Casimir bounds for Fe₆ as a sulfide-bridged octahedron

All 6 sites are Fe³⁺ (s = 5/2). H = Σ J Sᵢ·Sⱼ over 12 bonds (model values, cm⁻¹):
J = 400 on 4–6
J = 300 on 1–2, 1–3, 1–5, 1–6, 2–3, 2–4, 2–6, 3–4, 3–5, 4–5, 5–6
Bound E₀, the lowest of its 46,656 energies, by splitting H into solvable pieces.

Bounds are rounded outwards (lower ones down, upper ones up). Gaps, the slack and its shares come from the printed numbers.

If H is a sum of pieces, E₀ is at least the sum of their lowest eigenvalues. S(A) sums the spins on the sites A, so S(A)² = Σ s(s+1) + 2Σ Sᵢ·Sⱼ. Two such spins of sizes a and b, coupled to c (written a ⊗ b → c), have S(A)·S(B) = [c(c+1) − a(a+1) − b(b+1)]/2. Images are under the 4 symmetries generated by (1 3)(4 6) and (2 5).

Minimizing each bond, E₀ ≥ −11×300×(5/2)×(5/2 + 1) − 400×(5/2)×(5/2 + 1) = −32375. That would need S₁·S(2,3,5,6) = −4×8.75 = −35, below its minimum −27.5.

A star is a site with some of its neighbours. A linear program shares the couplings among stars:
  150 S₁·S(2,3,5,6) ≥ −150×(5/2)×(10 + 1) = −4125; likewise S₃·S(1,2,4,5)
  150 S₂·S(1,3,4,6) ≥ −150×(5/2)×(10 + 1) = −4125; likewise S₅·S(1,3,4,6)
  150 S₄·S(2,3,5,6) ≥ −150×(5/2)×(10 + 1) = −4125; likewise S₆·S(1,2,4,5)
  100 S₄·S₆ ≥ −100×(5/2)×(5/2 + 1) = −875
Pairs in several pieces get their full J: 2×150 = 300 on 1–2, 1–3, 1–6, 2–4; 2×150 + 100 = 400 on 4–6 (and pairs equivalent by symmetry). So E₀ ≥ −2×4125 − 2×4125 − 2×4125 − 875 = −25625. No weights do better: ⟨Sᵢ·Sⱼ⟩ = −7.5 on 1–2, 1–5, 2–3, 3–5; −6.25 on 1–3, 1–6, 2–4, 2–6, 3–4, 4–5, 5–6; −8.75 on 4–6 obeys all such inequalities at this energy. But it makes S(1,2,3)² = 26.25 + 2×(−2×7.5 − 6.25) = −16.25, below its minimum 0.75.

Adding triangles:
  75 S(1,2,3)² ≥ 75×(1/2)×(3/2) = 56.25; likewise S(1,3,5)²
  75 S(1,2,6)² ≥ 75×(1/2)×(3/2) = 56.25; likewise S(1,5,6)², S(2,3,4)² and S(3,4,5)²
  75 S(2,4,6)² ≥ 75×(1/2)×(3/2) = 56.25; likewise S(4,5,6)²
  100 S₄·S₆ ≥ −100×(5/2)×(5/2 + 1) = −875
Pairs in several pieces get their full J: 2×150 = 300 on 1–2, 1–3, 1–6, 2–4; 2×150 + 100 = 400 on 4–6 (and pairs equivalent by symmetry). Subtract the squares' s(s+1) terms, 1800×8.75 = 15750. So E₀ ≥ 2×56.25 + 4×56.25 + 2×56.25 − 875 − 15750 = −16175. Bicliques such as S(1,4)·S(2,3,5,6) gain nothing.

S(A)², S(B)² and S(A)·S(B) commute, so mixed pieces are solvable too, bonded or not:
  150 S₁·S(2,3,5,6) + 33 S(2,3,5,6)² is least at 5/2 ⊗ 5 → 5/2: 150×(−15) + 33×30 = −1260 [2 images]
  114 S₄·S(2,3,5,6) + 24 S(2,3,5,6)² is least at 5/2 ⊗ 5 → 5/2: 114×(−15) + 24×30 = −990 [2 images]
  36 S₁·S(2,5,6) + 8 S(2,5,6)² is least at 5/2 ⊗ 11/2 → 3: 36×(−16.25) + 8×35.75 = −299 [2 images]
  56 S(2,5)·S(4,6) − 130 S(2,5)² + 86 S(4,6)² is least at 5 ⊗ 1 → 4: 56×(−6) − 130×30 + 86×2 = −4064
  −114 S₁·S₄ ≥ −114×(5/2)×(5/2) = −712.5; likewise S₃·S₆
Pairs in several pieces get their full J: 150 + 66 + 48 + 36 = 300 on 1–2; 2×150 = 300 on 1–3; 66 + 48 − 114 = 0 on 1–4; 150 + 114 + 36 = 300 on 1–6; 114 + 66 + 56 + 48 + 16 = 300 on 2–4; 2×66 + 2×48 + 2×16 − 260 = 0 on 2–5; 172 + 2×114 = 400 on 4–6 (and pairs equivalent by symmetry). Subtract the squares' s(s+1) terms, 416×8.75 = 3640. So E₀ ≥ −2×1260 − 2×990 − 2×299 − 4064 − 2×712.5 − 3640 = −14227.

Any state's mean energy bounds E₀ from above. A collinear state with 2, 4, 5 down frustrates 1–3, 1–6, 2–4, 4–5 and gives −2500 − 7×1875 + 4×1875 = −8125. In a coupled state Sᵢ acts as gᵢS(A) (projection theorem), with g = 1 at first. Joining A to B adds the energy K times the product S(A)·S(B), where K = Σ J gᵢgⱼ over the bonds between them:
  Align S(1,4) to 5: g = 1/2.
  Align S(2,5) to 5: g = 1/2.
  Align S(3,6) to 5: g = 1/2.
  S(2,5) with S(3,6), 5 ⊗ 5 → 5: product (30 − 30 − 30)/2 = −15, K = 4×300×(1/2)×(1/2) = 300, energy −4500; g scales by 1/2 and 1/2.
  S(1,4) with S(2,3,5,6), 5 ⊗ 5 → 0: product (0 − 30 − 30)/2 = −30, K = 7×300×(1/4)×(1/2) + 400×(1/4)×(1/2) = 312.5, energy −9375.
So E₀ ≤ −4500 − 9375 = −13875, with S = 0.

method | certified E₀ | relative gap to −13927.7
12 bonds | ≥ −32375 | 132%
+ 66 stars | ≥ −25625 | 84%
+ 8 triangles | ≥ −16175 | 16%
+ 30 bicliques | ≥ −16175 | 16%
9 pieces as above | ≥ −14227 | 2.1%
best mixed pieces found (<0.1 s) | ≥ −14224 | 2.1%
SDP, ⟨O†O⟩ ≥ 0 for O linear in the spins (7 moments, <0.1 s) | ≥ −16265 | 17%
SDP, O quadratic (51 moments, <0.1 s) | ≥ −13931.3 | 0.026%
collinear | ≤ −8125 | 42%
coupled | ≤ −13875 | 0.38%
diagonalization (blocks ≤ 609, 0.3 s) | −13927.8 to −13927.7 | 0

Uncertified ⟨Sᵢ·Sⱼ⟩, averaged over images, in the ground state (coupled state in brackets): −4.25 (−3.75) on 1–2, −2.76 (−3.75) on 1–3, −3.67 (−3.75) on 1–6, −3.25 (−3.75) on 2–4, −4.75 (−3.75) on 4–6. The last split's slack, −13927.7 + 14227 = 299.3, divides among its pieces by how far their means in that state (from unrounded correlations) exceed their minima:
piece | mean | minimum | share with images
36 S₁·S(2,5,6) + 8 S(2,5,6)² | −232 | −299 | 45%
56 S(2,5)·S(4,6) − 130 S(2,5)² + 86 S(4,6)² | −3941 | −4064 | 41%
−114 S₁·S₄ | −703.5 | −712.5 | 6%
150 S₁·S(2,3,5,6) + 33 S(2,3,5,6)² | −1253.4 | −1260 | 4%
114 S₄·S(2,3,5,6) + 24 S(2,3,5,6)² | −984.8 | −990 | 3%
Rounding makes the shares total 99%.

Diagonalization finds S = 0 for the ground state. It puts other total spins, led by 1, above −13741, so at least 186.7 cm⁻¹ higher.